Testing second-order perturbation theory for a quartic double well

A particle on the line has H = −d²/dx² + V with V = x⁴/3 − x³ + x² − 2x/5 (ħ²/2m = 1). E₀ is its lowest energy. Let C be the energy through second order in P = x⁴/3 − x³ − 2x/5. First order is too high and the second-order term is negative, which suggests E₀ ≥ C. Prove or refute this.

Bounds are rounded outwards (lower ones down, upper ones up), and in the proof C is rounded towards E₀. Gaps and percentages come from the rounded numbers as printed.

Without P the state is φ = e^(−x²/2), at energy 1. Averaging over the normalized φ², x is Gaussian with mean 0 and variance 1/2, so ⟨x⟩ = 0, ⟨x²⟩ = 1/2, ⟨x³⟩ = 0, ⟨x⁴⟩ = 3/4, ⟨x⁵⟩ = 0, ⟨x⁶⟩ = 15/8, ⟨x⁷⟩ = 0 and ⟨x⁸⟩ = 105/16. Then the first order is ⟨x⁴/3 − x³ − 2x/5⟩ = 1/4. The correction gφ solves −g″ + 2xg′ = −x⁴/3 + x³ + 2x/5 + 1/4, and matching powers gives g = −x⁴/24 + x³/6 − x²/8 + 7x/10. The second order is
  ⟨g(P − 1/4)⟩ = ⟨−x⁸/72 + 7x⁷/72 − 5x⁶/24 + 3x⁵/8 − 121x⁴/160 + x³/120 − 199x²/800 − 7x/40⟩ = −35/384 − 25/64 − 363/640 − 199/1600 = −88/75
so C = 1 + 1/4 − 88/75 = 23/300 < 0.077.

For real W(x), integrating ‖ψ′ + Wψ‖² by parts gives H = A†A + U, with A = d/dx + W and U = V + W′ − W². As A†A ≥ 0, E₀ ≥ inf U, and a number lies under U if the difference can be written with no negative term. With W = bx + a, U = x⁴/3 − x³ + (1 − b²)x² − (2ab + 2/5)x + b − a², and inf U is largest near a = −0.495 and b = 0.633. For W = 3x/5 − 2/5,
  W′ = 3/5 and W² = 9x²/25 − 12x/25 + 4/25
  U = x⁴/3 − x³ + 16x²/25 + 2x/25 + 11/25
  U − 1/4 = x⁴/3 − x³ + 16x²/25 + 2x/25 + 19/100 = (1/3)(x² − 3x/2 − 1/4)² + (17/300)(x − 3/2)² + 1/24 ≥ 0
so E₀ ≥ 1/4 = 0.25. That exceeds C, so the claim is true here.

Upper bound. The mean energy of any trial state is at least E₀. Take ψ = φ = e^(−(x − 3/4)²/2), so that ψ′/φ = 3/4 − x. Averaging over the normalized φ², x is Gaussian with mean 3/4 and variance 1/2, so ⟨x⟩ = 3/4, ⟨x²⟩ = 17/16, ⟨x³⟩ = 99/64 and ⟨x⁴⟩ = 705/256. Then
  kinetic = ⟨x² − 3x/2 + 9/16⟩ = 17/16 − 9/8 + 9/16 = 1/2
  potential = ⟨x⁴/3 − x³ + x² − 2x/5⟩ = 235/256 − 99/64 + 17/16 − 3/10 = 171/1280
and E₀ ≤ 1/2 + 171/1280 = 811/1280 < 0.634.

So 0.250 ≤ E₀ ≤ 0.634, a gap of 56% of the zero-point energy (0.691). Numerically (uncertified) E₀ ≈ 0.6142. On the same scale the lower bound misses it by 53%, and the upper by 2.9%. C ≈ 0.0767 lies below the numerical E₀ by 78% of that scale.